A renormalized lower bound for the cluster–Ising chain in a field

Each site n ∈ ℤ has a spin ½, with Pauli matrices Xₙ, Yₙ, Zₙ, and

H = Σₙ [−XₙZₙ₊₁Xₙ₊₂ − 0.75 XₙXₙ₊₁ + 2 Zₙ].

Bound the ground-state energy per site, e, by consistent marginals that a matrix-product tensor compresses.

Bounds are rounded outwards (lower ones down, upper ones up). Gaps come from the printed numbers.

Take the matrix-product state with A(↑) = [[0, −1], [−1, 0]] and A(↓) = [[3, 0], [0, −1]]. On the entries 11, 12, 22 of a symmetric M, its transfer map M → ΣAMAᵀ is [[9, 0, 1], [0, −2, 0], [1, 0, 1]], with leading eigenvalue 5 + √17 ≈ 9.12. Contracting with the fixed point [[0.890, 0], [0, 0.110]] (shown rounded) on both sides gives ⟨XₙZₙ₊₁Xₙ₊₂⟩ = 0.0859, ⟨XₙXₙ₊₁⟩ = 0.1959 and ⟨Zₙ⟩ = −0.9468, so e ≤ −2.1264. Bond dimension χ = 32 gives e ≤ −2.183275. The best product state found has −2.002003, which puts the correlation energy at about 0.181272. Gaps to −2.183275, in brackets below, are fractions of that.

Minimizing the energy over density matrices of a window whose left and right marginals agree gives e ≥ −2.358 on 3 sites (96%), −2.252 on 4 (38%), −2.233 on 5 (27%), −2.198 on 6 (8.1%), −2.198 on 7 (8.1%) and −2.1888 on 8 (3.0%), the last in 13 s.

Beyond six sites, keep only ω = (1⊗W⊗1)ρ(1⊗W⊗1)ᵀ, of side 4χ², where W sends the inner spins to the product of their matrices: ↑↑ → [[1, 0], [0, 1]], ↑↓ → [[0, 1], [−3, 0]], ↓↑ → [[0, −3], [1, 0]], ↓↓ → [[9, 0], [0, 1]], and so on. If R and L multiply in one more spin's matrix on the right and on the left, the next length's ω′ ⪰ 0 has tr_right ω′ = (1⊗R)ω(1⊗R)ᵀ and tr_left ω′ = (L⊗1)ω(L⊗1)ᵀ. The state is also averaged over the rotation by π about z, which the six-site ρ must respect. The true state meets all these conditions whatever the tensor, so each entry below is a lower bound on e. A column ends when it stalls, closes the gap or grows costly.

sites | side of ρ | the tensor above | a χ = 3 tensor with energy −2.1790 | a χ = 4 tensor with energy −2.18315
8 | 256 | −2.197 (7.6%), 0.1 s | −2.1888 (3.0%), 0.3 s | −2.1888 (3.0%), 3 s
12 | 4096 | −2.197 (7.6%), 0.2 s | −2.1845 (0.68%), 1 s | −2.1845 (0.68%), 17 s
16 | 65536 | −2.196 (7.0%), 0.3 s | −2.18354 (0.15%), 2 s | −2.18348 (0.11%), 24 s
24 | 2²⁴ | not run | −2.18345 (0.097%), 4 s | −2.183375 (0.055%), 46 s
32 | 2³² | not run | −2.18345 (0.097%), 6 s | not run

Compression leaves a gap of 0.000100 at best in this table, 55 times smaller than the 0.005525 of eight full sites. A random χ = 2 tensor gives −2.196 (7.0%) on 12 sites, which beats the tensor above there. Altogether −2.183375 ≤ e ≤ −2.183275. The lower bound comes from the table's entry for 24 sites and χ = 4, and the upper from the state with χ = 32, by separate certificates that are not printed.

uncertified mean | optimum on 24 sites, χ = 4 | a trial state of large χ
XₙZₙ₊₁Xₙ₊₂ | 0.2468 | 0.2463
XₙXₙ₊₁ | 0.1507 | 0.1506
Zₙ | −0.9118 | −0.9120